Branching on symmetry in a 2-RDM bound: the π and unpaired electrons of O=CH···F···OCHO with F 1.74 Å from C2 and 1.64 Å from O5

The reacting complex O=CH···F···OCHO, with F 1.74 Å from C2 and 1.64 Å from O5, in a straight line. It lies in the xy plane. Bond lengths in Å: C2–O3, C6–O7 1.19. We keep 9 electrons in 7 localized ROHF/6-31G orbitals of the doublet, and freeze the other 38. Filled in the mean field: 1 = pz(F), 2 = πz(C2–O3), 3 = pz(O5), 4 = πz(C6–O7). Half filled: 5 = p(O5). Empty: 6 = πz*(C2–O3), 7 = πz*(C6–O7).

H = Σ h_pq E_pq + ½ Σ (pq|rs)(E_pq E_rs − δ_qr E_ps), where E_pq = a_p†a_q + b_p†b_q, and a and b annihilate up and down electrons. Our bounds are for this finite model, defined by these rounded integrals, with h_pq = h_qp, (pq|rs) = (qp|rs) = (rs|pq) and all others zero. Repulsion integrals under 2 were replaced by their mean field. All energies are in millihartree.
h11 = −3299, h22 = −2319, h33 = −3296, h44 = −2547, h55 = −3294, h66 = −2031, h77 = −2320, h12 = −15, h13 = −37, h14 = −2, h16 = 104, h17 = −14, h23 = 2, h26 = −50, h34 = −59, h36 = −12, h37 = 205, h46 = 2, h47 = −67, h67 = 7
(11|11) = 888, (11|22) = 226, (11|33) = 292, (11|44) = 197, (11|55) = 348, (11|66) = 269, (11|77) = 210, (22|22) = 588, (22|33) = 132, (22|44) = 113, (22|55) = 162, (22|66) = 531, (22|77) = 114, (33|33) = 723, (33|44) = 273, (33|55) = 637, (33|66) = 145, (33|77) = 374, (44|44) = 596, (44|55) = 252, (44|66) = 125, (44|77) = 509, (55|55) = 697, (55|66) = 179, (55|77) = 337, (66|66) = 559, (66|77) = 125, (77|77) = 542
(15|15) = 6, (16|16) = 12, (26|26) = 166, (34|34) = 10, (35|35) = 34, (37|37) = 61, (47|47) = 149, (56|56) = 2, (57|57) = 5
(11|12) = −4, (11|13) = −3, (11|16) = −74, (11|17) = 17, (11|26) = 40, (11|37) = −27, (11|47) = 7, (11|67) = −2, (22|12) = −8, (22|16) = 26, (22|17) = 3, (22|26) = −99, (22|36) = −5, (22|37) = −6, (33|13) = −2, (33|16) = −16, (33|26) = 13, (33|34) = −2, (33|36) = 9, (33|37) = −124, (33|47) = 59, (33|67) = −3, (44|16) = −7, (44|17) = −6, (44|26) = 13, (44|34) = −14, (44|36) = 2, (44|37) = 62, (44|46) = −2, (44|47) = −103, (55|16) = −20, (55|17) = 2, (55|26) = 17, (55|34) = −3, (55|36) = 7, (55|37) = −110, (55|47) = 48, (55|67) = −2, (66|16) = 24, (66|17) = 3, (66|26) = 4, (66|36) = −5, (66|37) = −7, (66|47) = −2, (77|13) = −2, (77|14) = −2, (77|16) = −9, (77|17) = −7, (77|26) = 12, (77|34) = 11, (77|36) = 4, (77|37) = 45, (77|47) = 16
(12|26) = 14, (14|47) = −3, (16|17) = −2, (16|26) = −2, (16|37) = 2, (17|37) = −2, (23|26) = −2, (34|37) = 8, (34|47) = 34, (35|57) = −11, (36|37) = −2, (37|47) = −4

We want a narrow window on the energy E of the lowest doublet. Does symmetry help more than further positivity conditions? The variational 2-RDM (two-electron reduced density matrix) lower bound, or bootstrap, is a semidefinite program. Its unknowns are the one- and two-body moments (expectation values), and it minimizes ⟨H⟩ under conditions that the true state meets. The moments that it finds, the minimizer, need not be those of any state. They can be taken real, and averaged over spin rotations and the changes of orbitals' signs that leave H unchanged. For an open shell, averaging over rotations makes the program smaller but the bound weaker. We start with the sum rules ⟨N⟩ = 9, ⟨E_pq N⟩ = 9⟨E_pq⟩ and ⟨S²⟩ = ¾, and with ⟨O†O⟩ ≥ 0 for every O that removes two electrons (the P condition), adds two (Q) or moves one (G). Our plan from the start is to branch on a symmetry. In the first step we compare that with some cheap conditions, and then we set a target for the gap. At each later step we try further conditions, going on to larger ones, up to a limit, if none gains much. We shortlist them by their results, and from that list keep the cheapest that meets the target, or else the cheapest that gains at least nine tenths as much as the best.

For orbital 1, say, n1 = E11, m1 = 2 − n1, q1 = n1 − 1, S1 is its spin, and z1, s1 and d1 project on zero, single and double occupation. A configuration lists the number of electrons in each orbital. The upper bound comes from a trial state, here the lowest doublet eigenvector, at −15812.409. Its main configurations, with their weights rounded down, are 2222100 92.7%, 2022120 3.7%, 2220102 2.5%, 2122110 0.25%, 2221101 0.19%, 2202102 0.15%. Numbers are computed in floating point unless they are called proved. Proved bounds are rounded outwards. Unproved energies and gains can be off by 1 in their last digit, as we round them so that they add up. Working uses the printed numbers, an expectation value given without working uses the unrounded moments, and a 0 may be a small number rounded.

Step 1. P, Q and G give −15815.014, which leaves a gap of 2.605. We show a few of the moments, rounded, in units of 10⁻⁴. We mostly pick ones that differ a lot from the trial state's, or that a test below depends on.
moment | meaning | trial state | minimizer
d6 | πz*(C2–O3) doubly occupied | 394 | 395
q5 | excess electrons in p(O5) | 0 | 157
s5 | p(O5) singly occupied | 10000 | 9843
S4·S5 | spin correlation of πz(C6–O7) and p(O5) | −4 | −180
S5·S6 | spin correlation of p(O5) and πz*(C2–O3) | 0 | 203
E73 | an electron from pz(O5) to πz*(C6–O7) | 31 | 234
E73² | a pair from pz(O5) to πz*(C6–O7) | −798 | −1254
Against the trial state, the minimizer changes the terms of H that move no electrons by +5.82. Among the others, it saves most on moving an electron from pz(O5) to πz*(C6–O7) (−4.05), then a pair from pz(O5) to πz*(C6–O7) (−2.78).

To find the numbered tests, we scan thousands of simple inequalities at the minimizer, and pick a few that it breaks, favouring short ones with a large estimated gain.

(1) The spin of p(O5) can couple to πz*(C2–O3) only while that holds one electron, and S5·S6 is −¾ in a singlet and ¼ in a triplet. So S5·S6 ≤ ¼ s6.
⟨¼ s6 − S5·S6⟩ = ¼(45) − 203 ≈ −192, which is impossible. The trial state gives 6.9.

Erdahl's T2 condition is ⟨O†O + OO†⟩ ≥ 0 for any sum O of products of a creator followed by two annihilators. The three-body terms cancel. T2′ extends T2 by letting each of its two squares add its own single annihilators, on any of the same orbitals, to O. Braces limit O to some orbitals. Three sets in braces give the orbitals for each of O's three factors. Doublet or quartet limits O to that spin. We can ask that a few orbitals have a positive reduced density matrix, with only the electron numbers and spins that the other orbitals can complete. Its higher moments are new unknowns, shared with any other condition on those orbitals.
A condition's cost is its number of Lagrange multipliers: one for an equation or inequality, and r(r + 1)/2 for each spin block with r rows, which makes 3724 for P, Q and G. Its least eigenvalue is that of its matrix at the current minimizer, in the moments' units, with a row for each distinct product of operators. Its gain is the rise in the bound when we add it and solve again. A density matrix has a row for each allowed state. Higher moments are chosen to make the least eigenvalue as large as possible, even where kept conditions share them.
To search for good orbitals for a type of condition, we estimate the gains of many choices, solve with up to three of the most promising, and list the best. Other candidates may just take the orbitals of a numbered test. In all we solve with 11 conditions, and list 6.
condition | cost | least eigenvalue | gain
(1) alone | 1 | – | 0.076
density matrix of {5,6} | 15 | −96 | 0.077
T2′ on {5,7}†{2}{6} | 81 | −189 | 0.323
density matrix of {3,5,7} | 104 | −9.4 | 1.875
quartet T2 on {3,5,7}†{2,4}{3,5,6,7} | 300 | −40 | 0.837
T2 on {3,4,7} | 423 | −57 | 0.848

Now consider symmetry. Every term of H changes the number of electrons in {5} by an even amount, so an eigenstate can be taken to have a definite parity there, which is that of the number of singly occupied orbitals.
{5} is odd in the trial state, which requires −1 + s5 = 0. The minimizer has ⟨−1 + s5⟩ = −10000 + 9843 = −157, which shows that it mixes in the other parity.

We can add the density matrix of such a set with both parities, or branch: solve once with only its even states and once with only its odd ones, and take the lower of the two bounds.
orbitals | both parities | even | odd | gain
{5} | −15815.014 | −15741.935 | −15813.067 | 1.947
As planned, we branch on {5}, which gains more than the best of the conditions above, though we put a low cap on their cost. Adding all of T1 instead, as defined below, would gain 1.663 at a cost of 6958. The even branch is already above the trial state, so only the odd one needs more work, and its gap is 0.658. We set a target of 0.05. From now on, a density matrix keeps only the states that can occur in that branch.

Step 2.
moment | meaning | trial state | minimizer
m2n6 | holes in πz(C2–O3) times electrons in πz*(C2–O3) | 1598 | 1615
n6n7 | electrons in πz*(C2–O3) times electrons in πz*(C6–O7) | 50 | 957
S2·S5 | spin correlation of πz(C2–O3) and p(O5) | 0 | −183
S5·S6 | spin correlation of p(O5) and πz*(C2–O3) | 0 | 201
E73 | an electron from pz(O5) to πz*(C6–O7) | 31 | 59

(2) W = 2 S2·S6 + S2·S5 vanishes unless πz(C2–O3) has an unpaired electron. If only orbital 6 has one too, W ≥ −3/2, and if only 5 has, W ≥ −¾. If both have, W is ¾ in the quartet and −¾ ± ½√3 in the doublets. So, rounding down, W ≥ −(13/8) s2.
⟨(13/8) s2 + 2 S2·S6 + S2·S5⟩ = (13/8)(35) + 2(−20) + (−183) ≈ −166, which is impossible. The trial state gives 4.5.

(3) Let T = S6 + S7, the spin of πz*(C2–O3) and πz*(C6–O7), and R = S − T. They must couple to spin ½, so T·S = ½(S² + T² − R²) is 0 if T² = 0, and otherwise has these ranges: T² = ¾, −¼ to ¾; T² = 2, −½ to 1. So T² − T·S ≥ 0.
⟨T·R⟩ = ⟨S1·S6 + S2·S6 + S3·S6 + S4·S6 + S5·S6 + S1·S7 + S2·S7 + S3·S7 + S4·S7 + S5·S7⟩ = −2 + (−20) + (−16) + (−1) + 201 + 0 + (−1) + 0 + (−15) + 27 = 173
With T·S = T² + T·R, ⟨T² − T·S⟩ = ⟨−T·R⟩ = −173, which is impossible. The trial state gives 36. Mixing in 173/209 ≈ 83% of the trial state would repair it, so alone it can close at most that much of the gap.

(4) X = n6 − m2, the electrons in πz(C2–O3) and πz*(C2–O3) less 2, takes integer values, so X² ≥ X.
⟨X⟩ = ⟨n6 − m2⟩ = 847 − 821 = 26
⟨X²⟩ = ⟨m2 + n6 + 2 z2 + 2 d6 − 2 m2n6⟩ = 821 + 847 + 2(393) + 2(393) − 2(1615) = 10
⟨½X(X − 1)⟩ = ½(10) − ½(26) = −8, which is impossible. The trial state gives 0.3.

T1 is like T2, but for products of three annihilators.
We solve with 16 conditions, and list 11.
condition | cost | least eigenvalue | gain
(3) alone | 1 | – | 0.060
density matrix of {2,6} | 15 | −1.0 | 0.091
(3) for every choice of orbitals | 21 | – | 0.061
(4) for every choice of orbitals | 21 | – | 0.091
density matrix of {2,5,6} | 25 | −48 | 0.107
density matrix of {3,5,7} | 25 | −12 | 0.361
density matrices of {2,5,6}, {3,4,7} and {3,5,7} | 148 | −48 | 0.535
T2 on {2,6}†{2,6}{5,7} | 172 | −249 | 0.077
(2) for every choice of orbitals | 210 | – | 0.070
T1 on {3,4,5,7} | 220 | −48 | 0.345
T2 on {3,5,7} | 423 | −64 | 0.171
We keep the density matrices of {2,5,6}, {3,4,7} and {3,5,7}, and the gap falls to 0.123.

Step 3. The unit is now 10⁻⁵.
moment | meaning | trial state | minimizer
m2n7 | holes in πz(C2–O3) times electrons in πz*(C6–O7) | 499 | 11742
n6n7 | electrons in πz*(C2–O3) times electrons in πz*(C6–O7) | 503 | 11771
E62² | a pair from πz(C2–O3) to πz*(C2–O3) | −38780 | −38784
E73² | a pair from pz(O5) to πz*(C6–O7) | −7981 | −8025
E74² | a pair from πz(C6–O7) to πz*(C6–O7) | −32105 | −32192

(5) This tests the amplitude for moving a pair from πz(C2–O3) to πz*(C2–O3) with the T2 operators u = E76a6 and v = E72a2, writing (u,v) for ⟨u†v + vu†⟩.
(u,u) = ⟨½ n7 + d6 − ½ n6n7⟩ = ½(6114) + 3938 − ½(11771) = 1109.5
(v,v) = ⟨1 − m2 − ½ n7 + z2 + ½ m2n7⟩ = 100000 − 8125 − ½(6114) + 3926 + ½(11742) = 98615
(u,v) = ⟨½ E62²⟩ = ½(−38784) = −19392
For O = 5u + v, (O,O) = 25(1109.5) + 98615 + 10(−19392) = −67567.5, which is impossible. The trial state gives 67144. So alone it can close at most 67567.5/134711.5 ≈ 50% of the gap.

We solve with 15 conditions, and list 8.
condition | cost | least eigenvalue | gain
(5) alone | 1 | – | 0.031
(5) with any coefficients | 3 | −2606 | 0.031
density matrix of {3,5,7} | 25 | 0 | 0.000
quartet T2 on {2,6,7} | 45 | −2611 | 0.033
T2′ on {1,2} | 81 | 0.77 | 0.000
density matrices of {2,4,6}, {2,6,7} and {4,6,7} | 294 | −396 | 0.080
T2 on {2,6,7}†{2,6}{2,6,7} | 345 | −3387 | 0.066
T2 on {2,6,7} | 423 | −3387 | 0.066
The last addition has cut the gain of the density matrix of {3,5,7} from 0.361 to 0.000. We keep the density matrices of {2,4,6}, {2,6,7} and {4,6,7}, and the gap falls to 0.043.

That meets the target. Without branching, the same additions and the density matrix of {5} with both parities would leave 0.088. For comparison, the odd branch would leave 0.222 with all of T1 at a cost of 6958, or 0.001 with all of T2′ at a cost of 74781.

For the member of the multiplet with Sz = S, which S₊ annihilates, instead of the average over rotations, P, Q and G alone would cost 10675 and leave an energy gap of 0.893.

For the conditions that we kept, the Lagrange multipliers write H as a constant plus terms with nonnegative expectation values (a sum-of-squares certificate, too long to print). Rounding them and the trial state, checking in exact arithmetic and rounding the result outwards proves that the even branch is at least −15741.935, and that −15812.452 ≤ E ≤ −15812.408.
Evaluating the certificate in the trial state shows where the remaining gap is, rounded so as to add up: 0.003 in P, 0.005 in Q, 0.014 in G, 0.018 in the density matrices of {2,5,6}, {3,4,7} and {3,5,7} and 0.003 in the density matrices of {2,4,6}, {2,6,7} and {4,6,7}. The other condition has under 0.001.